Grand potential of free fermions on the stacked Lieb lattice at T = 1/2

The infinite stacked Lieb lattice has sites A, B and C in each cell (r₁,r₂,r₃). The bonds are A–A(0,0,1), A–B, A–B(−1,0,0), A–C, A–C(0,−1,0), B–B(0,0,1), C–C(0,0,1) and their translates, where a bare letter means cell 0. Spinless fermions hop with the one-particle matrix h, whose elements are −1 on every bond, at zero chemical potential. With Boltzmann's constant 1, bound W = −T ln 2 − Ω, where Ω is the grand potential per site.

Bounds are rounded outwards (lower ones down, upper ones up), and the gaps between them come from the printed numbers.

Over h's eigenvalues ε, Ω = ⟨ε⟩/2 − T⟨ln 2cosh(ε/2T)⟩. So W is the mean of g(x) = (1/2) ln cosh(√x) over the spectrum of x = h². As a sum of T ln(1 + x/ν²) over Matsubara frequencies ν, g has derivatives of alternating sign. The absolute entries of h map the site weights (3, 2, 2) to (14, 10, 10), at most 5 times as much, so x ≤ 25.

Summing the squares in a row of hᵏ gives the diagonal of h²ᵏ.
At A, h²: 6×1² = 6; h⁴: 6² + 8×2² + 6×1² = 74; h⁶: 2×15² + 4×11² + 16×3² + 14×1² = 1092; h⁸: 74² + 8×32² + 2×28² + 4×20² + 8×6² + 32×4² + 4×2² + 6×1² = 17658.
At B and C, h²: 4×1² = 4; h⁴: 4² + 4×2² + 8×1² = 40; h⁶: 2×11² + 2×9² + 16×3² + 8×1² = 556; h⁸: 40² + 4×32² + 6×18² + 2×16² + 12×6² + 16×4² + 2×2² + 16×1² = 8864.

For k = 0, 1, …, the moments mₖ = ⟨xᵏ⟩ begin 1, 14/3, 154/3, 2204/3, 35386/3, 606484/3, 10870036/3, 67173960. The means of (25 − x)xᵏ begin 61/3, 196/3, 1646/3, 19714/3, 92722, 1430688.

A Gauss, Radau or Lobatto rule replaces the spectrum by a few weighted nodes with the same moments up to order K, fixing none, one or both ends of x's range as nodes. The others are the roots of a polynomial that is orthogonal under the weight which vanishes at those ends. The rule integrates a Hermite interpolant of g, whose remainder has one sign, so rules with a node at 0 give lower bounds and the others upper bounds.
K = 1: Lobatto gives (61/75) g(0) + (14/75) g(25), so W ≥ 0.401.
   Gauss gives g(14/3), so W ≤ 0.741.
K = 2: Radau gives (19/33) g(0) + (14/33) g(11), so W ≥ 0.556.
   Radau gives 0.9333 g(196/61) + (266/3987) g(25) ≈ 0.526 + 0.144, so W ≤ 0.670.
K = 3: Lobatto gives 0.5021 g(0) + 0.4686 g(823/98) + (238/8135) g(25) ≈ 0 + 0.517 + 0.063, so W ≥ 0.580.
   Gauss, from the roots of 133x² − 2228x + 3570, gives 0.78180 g(1.7946) + 0.21820 g(14.957) ≈ 0.27865 + 0.34636, so W ≤ 0.626.
K = 4: Radau, from the roots of 595x² − 12999x + 49319, gives 0.3893 g(0) + 0.4714 g(4.887) + 0.1393 g(16.96) ≈ 0 + 0.360 + 0.239, so W ≥ 0.599.
   Radau, from the roots of 30995x² − 439969x + 577314, gives 0.7297 g(1.463) + 0.2574 g(12.73) + 0.01287 g(25) ≈ 0.220 + 0.370 + 0.028, so W ≤ 0.618.
K = 5: Lobatto, from the roots of 288657x² − 5517823x + 17304860, gives 0.3461 g(0) + 0.4738 g(3.954) + 0.17367 g(15.161) + 0.006408 g(25) ≈ 0 + 0.31126 + 0.27796 + 0.01380, so W ≥ 0.6030.
   Gauss, from the roots of 172803x³ − 4845322x² + 32249411x − 28723326, gives 0.638459 g(1.05015) + 0.271192 g(8.61364) + 0.090349 g(18.376) ≈ 0.14454 + 0.30436 + 0.16235, so W ≤ 0.6113.

Gaps are relative to the last row's midpoint, W ≈ 0.607, and some odd K are skipped.
K | W ≥ | W ≤ | gap/W
6 | 0.6056 | 0.6095 | 0.64%
7 | 0.6063 | 0.6081 | 0.30%
8 | 0.60687 | 0.60771 | 0.14%
10 | 0.60716 | 0.60736 | 0.033%
12 | 0.607235 | 0.607281 | 0.0076%
14 | 0.607250 | 0.607262 | 0.0020%
These rules and 14 exact moments took 0.3 s. The high-temperature series begins 7/6 − 77/36 + 1102/135 − 300781/7560 ≈ −32.60, with growing terms. Over a range of T, K = 8 gives:
T | W ≥ | W ≤
2 | 0.264404 | 0.264405
1 | 0.436497 | 0.436504
1/2 | 0.60687 | 0.60771
1/4 | 0.7262 | 0.7356
1/8 | 0.791 | 0.817

Now reverse the hopping's sign on the A–A(0,0,1) and B–B(0,0,1) bonds.
At A, h²: 6×1² = 6; h⁴: 6² + 4×2² + 6×1² = 58; h⁶: 4×11² + 2×7² + 8×3² + 22×1² = 676.
At B, h²: 4×1² = 4; h⁴: 4² + 4×2² + 8×1² = 40; h⁶: 2×11² + 2×9² + 8×3² + 16×1² = 492.
At C, h²: 4×1² = 4; h⁴: 4² + 8×1² = 24; h⁶: 2×7² + 2×5² + 24×1² = 172.
The moments become 1, 14/3, 122/3, 1340/3, 16954/3, 78108, …, first differing at m₂. With the same K for both models, it takes K = 4 to prove that this lowers Ω, by W ≥ 0.635 against the old bound, W ≤ 0.618.